Electron capture from He⁺ (n = 3) into Na¹⁰⁺ (n = 12)

An electron in ℝ³ has H = −½Δ − 11/r_A − 2/r_B in atomic units, with A and B fixed R apart. In ξ = (r_A+r_B)/R and η = (r_B−r_A)/R, the level 13oσ of NaHe¹²⁺ has axial angular momentum m = 0, one node in ξ and 11 nodes in η, and 14qσ has one more in η (the names are those of the united atom). How close do their energies E come for 30 ≤ R ≤ 50?

Bounds are rounded outwards (lower ones down, upper ones up). Percentages and the tables' bounds on the gap come from the printed numbers.

A's n = 12 parabolic state with n₁ = 1, n₂ = 10 has E ≈ −0.4201 − 2/R − 324/(11R²) − 408.2/R³, and B's n = 3 state with n₂ = 1 has E ≈ −2/9 − 11/R + 99/R³. To order 1/R these uncertified curves meet at 9/(19/96) = 45.5, and with all their terms at 40.2. Their combinations have 10 + 1 = 11 or 12 nodes in η.

With E = −2p²/R², 2r_Ar_B(H−E) is the sum of X = −∂(ξ²−1)∂ + p²(ξ²−1) − 13Rξ on ξ > 1 and Y = −∂(1−η²)∂ + p²(1−η²) − 9Rη on |η| < 1. Both levels use X's second eigenvalue α, with Y's twelfth or 13th β. Those never coincide, so 13oσ and 14qσ can't cross. As α + β grows with p and vanishes at a level, the level is above a trial energy exactly when α + β > 0 there. On Laguerre and Legendre series, X and Y are diagonal plus a sum of squares. Dropping the squares beyond a cut gives exact floors under α and β, and zeroing the coefficients beyond it gives ceilings.
At R = 39.8 and p = 19.9, 13oσ has α ≤ −437.3 and β ≤ 437.2, so α + β ≤ −0.1, and 14qσ has α ≥ −437.4 and β ≥ 437.6, so α + β ≥ 0.2. In Y, 396.0(1−η²) − 358.2η crests at η = −0.45 with the value 477.0, 39.8 above 13oσ's β ≈ 437.2, so the electron has to tunnel from B to A.

At 39.8, cuts at N Laguerre and L Legendre terms give:
N | L | 13oσ | 14qσ | apart by at least | time
3 | 23 | [−0.801, −0.497] | [−0.791, −0.453] | overlap | 40 ms
4 | 26 | [−0.683, −0.499] | [−0.577, −0.480] | overlap | 30 ms
4 | 29 | [−0.511, −0.499] | [−0.504, −0.496] | overlap | 40 ms
4 | 32 | [−0.5033, −0.5001] | [−0.5021, −0.4992] | overlap | 40 ms
5 | 35 | [−0.500311, −0.500267] | [−0.499500, −0.499453] | 0.000767 | 50 ms
6 | 35 | [−0.500277, −0.500270] | [−0.499462, −0.499455] | 0.000808 | 50 ms

From 30 to 50 the two trade places. The last column has each one's probability (uncertified) of being on B's side of the crest in Y's potential.
R | 13oσ | 14qσ | gap ≤ | on B
30 | [−0.594, −0.593] | [−0.550, −0.549] | 0.045 | 0.88, 0.18
39.4 | [−0.5029, −0.5028] | [−0.5012, −0.5011] | 0.0018 | 0.91, 0.09
39.65 | [−0.50115, −0.50114] | [−0.50016, −0.50015] | 0.0010 | 0.74, 0.26
39.8 | [−0.5002713, −0.5002712] | [−0.4994567, −0.4994566] | 0.000815 | 0.44, 0.56
39.9 | [−0.49980, −0.49979] | [−0.49890, −0.49889] | 0.00091 | 0.24, 0.76
40.2 | [−0.4987, −0.4986] | [−0.4970, −0.4969] | 0.0018 | 0.04, 0.96
50 | [−0.477, −0.476] | [−0.443, −0.442] | 0.035 | <0.01, >0.99

A table says nothing between its rows, but the product RE falls as R grows, by the virial theorem. So on a stretch [x, y] the gap is at least (y × 14qσ's floor at y − x × 13oσ's ceiling at x)/y. For instance,
on [46.7, 50], (46.7×0.482 − 50×0.443)/50 ≥ 0.00718;
on [44.5, 46.7], (44.5×0.487 − 46.7×0.459)/46.7 ≥ 0.00505;
on [43, 44.5], (43×0.49 − 44.5×0.471)/44.5 ≥ 0.00248;
on [39.828, 39.863], (39.828×0.50013 − 39.863×0.49911)/39.863 ≥ 0.000580;
on [39.795, 39.828], (39.795×0.50029 − 39.828×0.49931)/39.828 ≥ 0.000565;
on [39.761, 39.795], (39.761×0.50048 − 39.795×0.49949)/39.795 ≥ 0.000562;
on [32.2, 34.8], (32.2×0.567 − 34.8×0.521)/34.8 ≥ 0.00363;
on [30, 32.2], (30×0.593 − 32.2×0.536)/32.2 ≥ 0.0164.
31 stretches prove a gap of at least 0.000500, 54 stretches (1.8 s) prove 0.000750, and 98 stretches (3.5 s) prove 0.000800. So the least gap is in [0.000800, 0.000815], which fixes it to 1.9%; its top end is 0.37% of He⁺'s n = 3 binding energy.

The slopes of the two series differ by 9/R² − 58.9/R³ − 1522/R⁴ = 0.00414 at R = 39.8. With that, Landau–Zener theory (no bound) gives even odds of capture in one passage at the radial speed π(0.000815)²/(2 ln 2 × 0.00414) = 0.00036.